Raising a lower bound with many small moment matrices: two C–O σ bonds and one lone pair of formic anhydride

Formic anhydride (C₂H₂O₃, SMILES O=COC=O, with its heavy atoms numbered from the left). Bond lengths in Å: C2–O3, O3–C4 1.36. We keep 6 electrons in 5 localized RHF/6-31G orbitals, and freeze the other 32. Filled in the mean field: 1 = σ(C2–O3), 2 = σ(O3–C4), 3 = p(O5). Empty: 4 = σ*(C2–O3), 5 = σ*(O3–C4).

Let a_p and b_p remove an up and a down electron from orbital p, and E_pq = a_p†a_q + b_p†b_q. Then H = Σ h_pq E_pq + ½ Σ (pq|rs) (E_pq E_rs − δ_qr E_ps) is defined by these rounded integrals, with h_pq = h_qp and (pq|rs) = (qp|rs) = (rs|pq). Any others are set to zero. That can drop small repulsion integrals, apart from their mean field, which we add to h. With that and the rounding, this H is only a model of the active space. Energies are in millihartree.
h11 = −3514, h22 = −3656, h33 = −2352, h44 = −2045, h55 = −2306, h12 = −326, h13 = 5, h14 = 391, h15 = −54, h23 = 28, h24 = 29, h25 = −266, h34 = 3, h35 = −102, h45 = 5
(11|11) = 840, (11|22) = 560, (11|33) = 229, (11|44) = 701, (11|55) = 478, (22|22) = 840, (22|33) = 301, (22|44) = 478, (22|55) = 701, (33|33) = 740, (33|44) = 214, (33|55) = 364, (44|44) = 668, (44|55) = 414, (55|55) = 668
(12|12) = 32, (14|14) = 174, (15|15) = 22, (24|24) = 22, (25|25) = 174, (35|35) = 39, (45|45) = 17
(11|12) = 37, (11|14) = −102, (11|15) = −13, (11|23) = 21, (11|24) = −31, (11|25) = 142, (11|34) = −8, (11|35) = 44, (11|45) = 20, (22|12) = 37, (22|14) = −142, (22|15) = 31, (22|23) = 14, (22|24) = 13, (22|25) = 102, (22|35) = 70, (22|45) = 20, (33|12) = 9, (33|14) = −12, (33|15) = 12, (33|25) = −50, (33|34) = 13, (33|35) = −98, (44|12) = 16, (44|14) = −22, (44|15) = −15, (44|23) = 17, (44|24) = −24, (44|25) = 116, (44|35) = 35, (44|45) = 20, (55|12) = 16, (55|14) = −116, (55|15) = 24, (55|24) = 15, (55|25) = 22, (55|35) = 52, (55|45) = 20
(12|14) = −19, (12|15) = 19, (12|24) = −19, (12|25) = 19, (12|45) = −15, (14|23) = −11, (14|24) = −11, (14|25) = −67, (14|35) = −17, (14|45) = −16, (15|24) = −12, (15|25) = −11, (15|45) = −15, (23|25) = 28, (24|45) = 15, (25|35) = 9, (25|45) = 16

E₀ is the lowest energy of this finite-basis H for 6 electrons with total spin 0. ⟨H⟩ is linear in the moments γ_pq = ⟨E_pq⟩ and Γ(pq|rs) = ⟨E_pq E_rs⟩ − δ_qr γ_ps, the spin-free one- and two-electron reduced density matrices (RDMs). As H is real, we can take the state to be real, with γ_pq = γ_qp and Γ(pq|rs) = Γ(rs|pq) = Γ(qp|sr). Minimizing ⟨H⟩ over all values of the moments that meet a chosen set of necessary conditions is a semidefinite program, and gives a lower bound (the variational 2-RDM method, or bootstrap).

Our operators are the excitations E_pq, the triplet excitations M_pq = √6 b_p†a_q, the singlet pairs S_pq = b_q a_p + b_p a_q, the triplet pairs T_pq = √6 a_q a_p, the hole pairs S† and T†, and c_p = √2 a_p and c†. The square roots only clear fractions. Averaging a state over all directions of its spin leaves γ and Γ unchanged, so we always do so, for trial states too. Then γ and Γ determine the averages of our operators' products. Normal ordering gives
⟨S_pq†S_rs⟩ = Γ(pr|qs) + Γ(ps|qr)
⟨T_pq†T_rs⟩ = Γ(pr|qs) − Γ(ps|qr)
For holes, add 2δ_pq w_rs + 2δ_rs w_pq − δ_ps w_rq − δ_rq w_ps to each Γ(pq|rs), where w = δ − γ.

The N-representability conditions that we impose are:
- Sum rules, two for the number of electrons and one for the total spin: Σ γ_pp = 6, Σ_r Γ(pq|rr) = 5γ_pq and Σ_r Γ(pr|rq) = −γ_pq.
- Box bounds: 0 ≤ γ_pp ≤ 2, 0 ≤ Γ(pp|qq) ≤ 4, and any other γ is within ±1 and Γ within ±2.
- ⟨A†A⟩ ≥ 0 for each single operator A above.
- The square O†O has ⟨O†O⟩ ≥ 0 for every real combination O of the operators in a chosen basis, so that their moment matrix ⟨A†B⟩ is positive semidefinite. It has a block for each type of operator, and the constant 1 counts as type E. Complete blocks give the P (S, T), Q (S†, T†) and G (E, M) conditions.

This H is small enough to diagonalize, so we do that first. To make a trial state, we take the main kets of the exact lowest state, and optimize and round their amplitudes. This trial state, which we don't normalize, gives an upper bound. In its kets, pq creates the singlet pair a_p†b_q† + a_q†b_p†, and pp creates a_p†b_p†.
ψ = 500|11 22 33⟩ − 36|11 33 55⟩ − 36|22 33 44⟩ − 9|11 22 55⟩ + 8|14 25 33⟩ − 5|12 33 44⟩ − 5|12 33 55⟩ + 4|11 23 55⟩ − 4|11 33 44⟩ + 4|14 22 35⟩ − 4|22 33 55⟩ − 3|11 25 33⟩ − 3|12 33 45⟩ + 3|33 44 55⟩ + 2|14 22 33⟩
Its energy is U ≈ −12360.441, and its correlation energy, counted from its first ket, is 32. The orbitals hold 1.99, 1.99, 2.00, 0.01 and 0.01 electrons. By the gap we mean U minus the lower bound, and by a gain or loss a rise or fall of the lower bound. We also solve with complete blocks beforehand, and use that bound and E₀ to judge our progress and decide when to stop.

We start with these operators in the basis:
Complete blocks: E, M, S, T
The bound is then −12364.26.

Small matrices are cheaper than large ones, so instead of enlarging that basis we now choose small sets of operators of one type, and require each set's own moment matrix to be positive semidefinite. Sets may overlap. A step can start a new set, extend one, or merge two, and its cost is the number of new entries below the diagonal. At each step we look for moves that would rule out the current minimizer, and shortlist them by cheap estimates that use ψ. We try each candidate by solving again, and keep the one that gains most for its cost. Those that we show or work through are picked afterwards: the best of each sort of move, and a random sample of the others. Choices are made before rounding, and ties or very near ties are broken arbitrarily. Gains, losses and computed bounds follow from the rounded gaps, so a very small gain or loss shows as zero. Moments, matrix entries, weights and other diagnostics are each rounded from unrounded values, so they can disagree in the last digits, or show as zero when small. Numbers are computed in floating point unless they are called proved. Proved bounds are rounded outwards, and the windows between them come from the printed numbers, as do percentages. By the minimizer we mean the optimal moments, taken near their analytic centre if they aren't unique.

The dual solution is a certificate: it writes ⟨H⟩ as the bound plus nonnegative terms, such as weighted squares. A term's slack is its value in ψ, so the slacks add up to the gap and show where the bound, or ψ, falls short. In a tight certificate, an operator's square can therefore have a large weight only if the operator nearly annihilates ψ. A certificate's split into squares isn't unique, so squares that we quote in different places can come from different splits.

Step 1. The gap is 3.82. We try 18 candidates, and show 6.
Terms with most slack, taking at most one from each block: the square of E22 + 0.78 E11 + 0.73 E55 − 3.55 + … with weight 256 has 0.7; the square of S55 + 0.1 S44 + 0.08 S22 − 0.06 S25 + … with weight 185 has 0.6.
The minimizer has Γ(25|25) = −0.154 (−0.143 in ψ; coefficient 174 in ⟨H⟩, counting every term with this moment). For A = S22† and B = S55†,
⟨A†A⟩ = 4 − 4γ22 + 2Γ(22|22) = 0.0170
⟨A†B⟩ = 2Γ(25|25) = −0.308, ⟨B†B⟩ = 4 − 4γ55 + 2Γ(55|55) = 3.96
So O = A + 0.08B has ⟨O†O⟩ = −0.0069, against 0.00051 in ψ.
candidate | a violated O | ⟨O†O⟩ | in ψ | cost | gain
start {S14†, S25†} | S25† − 0.9 S14† | −0.0037 | 0.0042 | 1 | 0.13
start {S22†, S55†} | S22† + 0.08 S55† | −0.0069 | 0.00051 | 1 | 0.34
start {S33†, S35†} | S33† − 0.9 S35† | −0.0078 | 0.0017 | 1 | 0.33
start {S33†, S55†} | S33† + 0.04 S55† | −0.0065 | 0.0019 | 1 | 0.49
start {T13†, T25†} | T25† + 0.3 T13† | −0.00053 | 0.0012 | 1 | 0.00
start {T24†, T25†} | T25† + 0.1 T24† | −0.00043 | 0.0012 | 1 | 0.02
We start {S33†, S55†}.

Step 2. The gap is 3.33. We try 18 candidates, and show 6.
Slack in each block or other part of the certificate, leaving out any that rounds to zero: single operators 0.02, E 1.92, M 0.71, S 0.59, S† 0.09.
The off-diagonal moments that lower the minimizer's energy most, relative to ψ, are Γ(33|35) = 0.014 (0.000 in ψ; coefficient −196 in ⟨H⟩), γ35 = 0.011 (0.000 in ψ; coefficient −204 in ⟨H⟩), Γ(25|25) = −0.152 (−0.143 in ψ; coefficient 174 in ⟨H⟩) and Γ(14|14) = −0.152 (−0.143 in ψ; coefficient 174 in ⟨H⟩).
The minimizer has Γ(12|45) = 0.005 (0.001 in ψ; coefficient −30 in ⟨H⟩) and γ55 = 0.0169 (0.0136 in ψ). For A = S25† and B = S14†,
⟨A†A⟩ = 2 − γ22 − γ55 + Γ(22|55) + Γ(25|52) = 0.0031
⟨A†B⟩ = Γ(12|45) + Γ(15|42) = 0.0055, ⟨B†B⟩ = 2 − γ11 − γ44 + Γ(11|44) + Γ(14|41) = 0.0040
So O = A − 0.9B has ⟨O†O⟩ = −0.0036, against 0.0042 in ψ.
candidate | a violated O | ⟨O†O⟩ | in ψ | cost | gain
add S22† to {S33†, S55†} | S22† + 0.8 S33† + 0.1 S55† | −0.019 | 0.0010 | 2 | 0.58
add S35† to {S33†, S55†} | S35† − 0.7 S33† | −0.0062 | 0.0011 | 2 | 0.51
start {S14†, S25†} | S25† − 0.9 S14† | −0.0036 | 0.0042 | 1 | 0.17
start {S33†, S35†} | S35† − 0.7 S33† | −0.0062 | 0.0011 | 1 | 0.43
start {T14†, T25†} | T14† − T25† | −0.0081 | 0.0012 | 1 | 0.38
start {T34†, T35†} | T35† − 0.5 T34† | −0.0012 | 0.00067 | 1 | 0.04
We start {S33†, S35†}.

Step 3. The gap is 2.896. We try 18 candidates, and show 5.
candidate | a violated O | ⟨O†O⟩ | in ψ | cost | gain
merge {S33†, S55†} and {S33†, S35†} | S33† − 0.8 S35† + 0.03 S55† | −0.0019 | 0.00092 | 1 | 0.075
add S22† to {S33†, S55†} | S22† + 0.8 S33† + 0.1 S55† | −0.018 | 0.0010 | 2 | 0.338
start {S25†, S35†} | S35† − 0.6 S25† | −0.0012 | 0.00026 | 1 | 0.050
start {T14†, T25†} | T14† − T25† | −0.0072 | 0.0012 | 1 | 0.312
start {T15†, T25†} | T25† + 0.2 T15† | −0.0015 | 0.00067 | 1 | 0.050
We start {T14†, T25†}.

Step 4. The gap is 2.584. We try 19 candidates, and show 5.
The minimizer has Γ(33|35) = 0.0037 (0.0002 in ψ; coefficient −196 in ⟨H⟩). For A = S33†, B = S35† and C = S55†,
⟨A†A⟩ = 4 − 4γ33 + 2Γ(33|33) = 0.0031
⟨A†B⟩ = −2γ35 + 2Γ(33|35) = 0.0012, ⟨B†B⟩ = 2 − γ33 − γ55 + Γ(33|55) + Γ(35|53) = 0.0004
⟨A†C⟩ = 2Γ(35|35) = −0.111, ⟨B†C⟩ = −2γ35 + 2Γ(35|55) = −0.006, ⟨C†C⟩ = 4 − 4γ55 + 2Γ(55|55) = 3.97
So O = A − 0.8B + 0.03C has ⟨O†O⟩ = −0.0014, against 0.00092 in ψ.
candidate | a violated O | ⟨O†O⟩ | in ψ | cost | gain
merge {S33†, S55†} and {S33†, S35†} | S33† − 0.8 S35† + 0.03 S55† | −0.0014 | 0.00092 | 1 | 0.050
add S22† to {S33†, S55†} | S22† + 0.8 S33† + 0.1 S55† | −0.018 | 0.0010 | 2 | 0.348
start {S11†, S22†, S55†} | S22† + 0.5 S11† + 0.1 S55† | −0.011 | 0.010 | 3 | 0.433
start {S22†, S55†} | S22† + 0.08 S55† | −0.0036 | 0.00051 | 1 | 0.204
start {T15†, T25†} | T25† + 0.2 T15† | −0.00089 | 0.00067 | 1 | 0.025
We start {S22†, S55†}.

Step 5. The gap is 2.380. We try 18 candidates, and show 8.
The minimizer has Γ(33|35) = 0.005 (0.000 in ψ; coefficient −196 in ⟨H⟩). For A = S33†, B = S35† and C = S55†,
⟨A†A⟩ = 4 − 4γ33 + 2Γ(33|33) = 0.0030
⟨A†B⟩ = −2γ35 + 2Γ(33|35) = 0.0014, ⟨B†B⟩ = 2 − γ33 − γ55 + Γ(33|55) + Γ(35|53) = 0.0006
⟨A†C⟩ = 2Γ(35|35) = −0.110, ⟨B†C⟩ = −2γ35 + 2Γ(35|55) = −0.009, ⟨C†C⟩ = 4 − 4γ55 + 2Γ(55|55) = 3.97
So O = A − 0.8B + 0.03C has ⟨O†O⟩ = −0.0015, against 0.00092 in ψ.
candidate | a violated O | ⟨O†O⟩ | in ψ | cost | gain
merge {S33†, S55†} and {S22†, S55†} | S22† + S33† + 0.1 S55† | −0.015 | 0.0007 | 1 | 0.144
merge {S33†, S35†} and {S22†, S55†} | S22† + S33† + 0.1 S55† | −0.015 | 0.0007 | 4 | 0.241
add S35† to {S33†, S55†} | S33† − 0.8 S35† + 0.03 S55† | −0.0015 | 0.00092 | 2 | 0.088
add S11† to {S22†, S55†} | S22† + 0.5 S11† + 0.1 S55† | −0.0066 | 0.010 | 2 | 0.229
add S44† to {S22†, S55†} | S22† + 0.08 S55† + 0.03 S44† | −0.0028 | 0.0022 | 2 | 0.249
start {S11†, S44†} | S11† + 0.08 S44† | −0.0024 | 0.00053 | 1 | 0.119
start {S14†, S25†} | S25† − 0.8 S14† | −0.0013 | 0.0038 | 1 | 0.023
start {T25†, T35†} | T35† − 0.8 T25† | −0.0018 | 0.00076 | 1 | 0.061
We merge {S33†, S55†} and {S22†, S55†}.

Step 6. The gap is 2.236. We try 19 candidates, and show 7.
The minimizer has γ25 = −0.0087 (−0.0107 in ψ; coefficient −532 in ⟨H⟩) and Γ(25|25) = −0.151 (−0.143 in ψ; coefficient 174 in ⟨H⟩). For A = S22†, B = S25† and C = S55†,
⟨A†A⟩ = 4 − 4γ22 + 2Γ(22|22) = 0.02287
⟨A†B⟩ = −2γ25 + 2Γ(22|25) = −0.00283, ⟨B†B⟩ = 2 − γ22 − γ55 + Γ(22|55) + Γ(25|52) = 0.0029
⟨A†C⟩ = 2Γ(25|25) = −0.3011, ⟨B†C⟩ = −2γ25 + 2Γ(25|55) = 0.020, ⟨C†C⟩ = 4 − 4γ55 + 2Γ(55|55) = 3.97
So O = A + 0.4B + 0.07C has ⟨O†O⟩ = −0.00051, against 0.00074 in ψ.
candidate | a violated O | ⟨O†O⟩ | in ψ | cost | gain
merge {S33†, S35†} and {S22†, S33†, S55†} | S33† − 0.7 S35† − 0.3 S22† + 0.002 S55† | −0.0016 | 0.00041 | 2 | 0.097
add S55† to {S33†, S35†} | S33† − 0.7 S35† + 0.02 S55† | −0.0014 | 0.00028 | 2 | 0.095
add S11† to {S22†, S33†, S55†} | S22† + 0.5 S11† + 0.1 S55† | −0.0068 | 0.010 | 3 | 0.229
add S25† to {S22†, S33†, S55†} | S22† + 0.4 S25† + 0.07 S55† | −0.00051 | 0.00074 | 3 | 0.030
add T24† to {T14†, T25†} | T14† + 0.2 T24† | −0.00069 | 0.00068 | 2 | 0.032
start {S11†, S44†} | S11† + 0.08 S44† | −0.0026 | 0.00053 | 1 | 0.132
start {S14†, S25†} | S25† − 0.9 S14† | −0.0013 | 0.0042 | 1 | 0.019
We start {S11†, S44†}.

Step 7. The gap is 2.104. We try 20 candidates, and show 7.
Terms with most slack: the square of M55 + 0.95 M22 − 0.81 M11 − 0.69 M44 + … with weight 45 has 0.37; the square of E11 + 0.9 E44 − 0.63 E54 − 1.6 + … with weight 117 has 0.35; the square of S55 + 0.59 S44 − 0.2 S25 + 0.1 S14 + … with weight 100 has 0.20.
The minimizer has Γ(12|12) = −0.002 (0.002 in ψ; coefficient 32 in ⟨H⟩) and Γ(24|24) = −0.044 (−0.016 in ψ; coefficient 22 in ⟨H⟩). For A = S11†, B = S22† and C = S44†,
⟨A†A⟩ = 4 − 4γ11 + 2Γ(11|11) = 0.0224
⟨A†B⟩ = 2Γ(12|12) = −0.0048, ⟨B†B⟩ = 4 − 4γ22 + 2Γ(22|22) = 0.023
⟨A†C⟩ = 2Γ(14|14) = −0.298, ⟨B†C⟩ = 2Γ(24|24) = −0.09, ⟨C†C⟩ = 4 − 4γ44 + 2Γ(44|44) = 3.97
So O = A + 0.4B + 0.08C has ⟨O†O⟩ = −0.0058, against 0.0055 in ψ.
candidate | a violated O | ⟨O†O⟩ | in ψ | cost | gain
merge {S22†, S33†, S55†} and {S11†, S44†} | S11† + S22† + 0.1 S44† + 0.1 S55† | −0.040 | 0.0032 | 6 | 0.796
add S34† to {S33†, S35†} | S34† − 0.9 S35† + 0.8 S33† | −0.0038 | 0.0021 | 2 | 0.038
add S44† to {S22†, S33†, S55†} | S22† + 0.08 S55† + 0.02 S44† | −0.0018 | 0.00085 | 3 | 0.123
add S22† to {S11†, S44†} | S11† + 0.4 S22† + 0.08 S44† | −0.0058 | 0.0055 | 2 | 0.196
start {S11†, S22†, S55†} | S22† + 0.5 S11† + 0.1 S55† | −0.0059 | 0.010 | 3 | 0.177
start {T14†, T24†} | T14† + 0.2 T24† | −0.00044 | 0.00068 | 1 | 0.012
start {T14†, T35†} | T35† − 0.7 T14† | −0.0012 | 0.00058 | 1 | 0.006
We merge {S22†, S33†, S55†} and {S11†, S44†}.

Step 8. The gap is 1.308. We try 21 candidates, and show 8.
Off the diagonal, the energy is lowered most by Γ(33|35) = 0.006 (0.000 in ψ; coefficient −196 in ⟨H⟩), γ35 = 0.006 (0.000 in ψ; coefficient −204 in ⟨H⟩) and Γ(25|25) = −0.149 (−0.143 in ψ; coefficient 174 in ⟨H⟩).
candidate | a violated O | ⟨O†O⟩ | in ψ | cost | gain
merge {S33†, S35†} and {S11†, S22†, S33†, S44†, S55†} | S33† − 0.8 S35† − 0.3 S11† − 0.2 S22† − 0.03 S44† + 0.004 S55† | −0.0016 | 0.00055 | 4 | 0.080
add S55† to {S33†, S35†} | S33† − 0.7 S35† + 0.02 S55† | −0.0012 | 0.00028 | 2 | 0.062
add S25† to {S11†, S22†, S33†, S44†, S55†} | S11† + 0.8 S25† + 0.07 S44† | −0.0044 | 0.0021 | 5 | 0.081
add S35† to {S11†, S22†, S33†, S44†, S55†} | S33† − 0.7 S35† + 0.02 S55† | −0.0012 | 0.00028 | 5 | 0.080
add T24† to {T14†, T25†} | T14† + 0.2 T24† | −0.00048 | 0.00068 | 2 | 0.054
start {T14†, T34†} | T34† + 0.7 T14† | −0.00074 | 0.0026 | 1 | 0.007
start {T15†, T25†} | T25† + 0.2 T15† | −0.00036 | 0.00067 | 1 | 0.007
start {T15†, T34†} | T34† − 0.2 T15† | −0.0011 | 0.0019 | 1 | 0.020
We add S55† to {S33†, S35†}.

Step 9. The gap is 1.246. We try 22 candidates, and show 7.
candidate | a violated O | ⟨O†O⟩ | in ψ | cost | gain
merge {S11†, S22†, S33†, S44†, S55†} and {S33†, S35†, S55†} | S11† − 0.7 S33† + 0.6 S35† + 0.08 S44† | −0.00046 | 0.00054 | 3 | 0.018
add S25† to {S11†, S22†, S33†, S44†, S55†} | S11† + 0.7 S25† + 0.07 S44† | −0.0034 | 0.0017 | 5 | 0.070
add T24† to {T14†, T25†} | T14† − 0.4 T25† + 0.2 T24† | −0.00059 | 0.00068 | 2 | 0.047
start {S11†, S14†, S25†} | S25† − 0.9 S14† + 0.2 S11† | −0.0014 | 0.0045 | 3 | 0.012
start {S11†, S25†, S44†} | S11† + 0.7 S25† + 0.07 S44† | −0.0034 | 0.0017 | 3 | 0.026
start {T15†, T34†} | T34† − 0.2 T15† | −0.00051 | 0.0019 | 1 | 0.006
start {T25†, T35†} | T35† − 0.4 T25† | −0.00029 | 0.00019 | 1 | 0.008
We add T24† to {T14†, T25†}.

Step 10. The gap is 1.199. We try 20 candidates, and show 6.
The minimizer has γ55 = 0.0150 (0.0136 in ψ). For A = T25† and B = T15†,
⟨A†A⟩ = 6 − 3γ22 − 3γ55 + Γ(22|55) − Γ(25|52) = 0.00063
⟨A†B⟩ = −3γ12 + Γ(12|55) − Γ(15|52) = −0.0064, ⟨B†B⟩ = 6 − 3γ11 − 3γ55 + Γ(11|55) − Γ(15|51) = 0.032
So O = A + 0.2B has ⟨O†O⟩ = −0.00065, against 0.00067 in ψ.
candidate | a violated O | ⟨O†O⟩ | in ψ | cost | gain
merge {S11†, S22†, S33†, S44†, S55†} and {S33†, S35†, S55†} | S11† − 0.7 S33† + 0.7 S35† + 0.08 S44† | −0.00058 | 0.00060 | 3 | 0.019
add S44† to {S33†, S35†, S55†} | S33† − 0.44 S35† + 0.02 S55† − 0.007 S44† | −0.00014 | 0.00032 | 3 | 0.011
add T15† to {T14†, T24†, T25†} | T25† + 0.2 T15† | −0.00065 | 0.00067 | 3 | 0.090
start {S22†, S33†, S34†} | S33† + S34† − 0.3 S22† | −0.0015 | 0.0010 | 3 | 0.009
start {T14†, T34†, T35†} | T35† − 0.8 T34† − 0.6 T14† | −0.0023 | 0.0017 | 3 | 0.014
start {T15†, T25†} | T25† + 0.2 T15† | −0.00065 | 0.00067 | 1 | 0.033
We start {T15†, T25†}.

We stop here, because the gap meets our target of 1.193. We did try 18 more candidates, which would have gained up to 0.067, but we leave them out. We end with 4 sets and 17 entries, for which the bound is −12361.607 and the gap is 1.166:
set | loss if removed
S11†, S22†, S33†, S44†, S55† | 1.294
S33†, S35†, S55† | 0.055
T14†, T24†, T25† | 0.377
T15†, T25† | 0.033
Merging all the sets of each type would take 21 entries and leave a gap of 1.090.

Completing every block, which gives all of P, Q and G, would leave a gap of 0.834. Adding the T1 and T2 conditions as well, ⟨O†O + OO†⟩ ≥ 0 for every cubic O, would leave 0.129.

The sum-of-squares certificate for the conditions that we chose, rounded to rational numbers and verified in exact arithmetic, proves E₀ ≥ −12361.608. These are some of its main squares:
weight | operator | slack
600 | E14 − 0.2 E11 − 0.17 E22 + 0.74 + … | 0.12
537 | E25 + 0.23 E11 + 0.2 E44 − 0.68 + … | 0.09
177 | E11 + 0.94 E44 + 0.56 E21 − 1.45 + … | 0.25
98 | M14 − 0.35 M25 − 0.32 M44 − 0.18 M11 + … | 0.05
81 | S55 + 0.22 S44 − 0.15 S25 + 0.08 S45 + … | 0.03
68 | S22† + 0.61 S33† + 0.49 S11† + 0.1 S55† + … | 0.02
Since E14 puts an electron into the nearly full σ(C2–O3), it nearly annihilates ψ, and its square averages to only 0.014 there.
The sum E11 + E44 counts the electrons in σ(C2–O3) and σ*(C2–O3) together, and that number fluctuates much less than its parts: its variance is 0.00090 in ψ, against 0.023 for E11 alone.
The sum E11 + E44 counts the electrons in σ(C2–O3) and σ*(C2–O3) together, and that number fluctuates much less than its parts: its variance is 0.00090 in ψ, against 0.023 for E44 alone.

With the trial state, we have proved −12361.608 ≤ E₀ ≤ −12360.441, a window of 1.167, or 3.6% of ψ's correlation energy. Our earlier diagonalization gave E₀ ≈ −12360.569, so the lower bound is off by 1.039 and the upper by 0.128.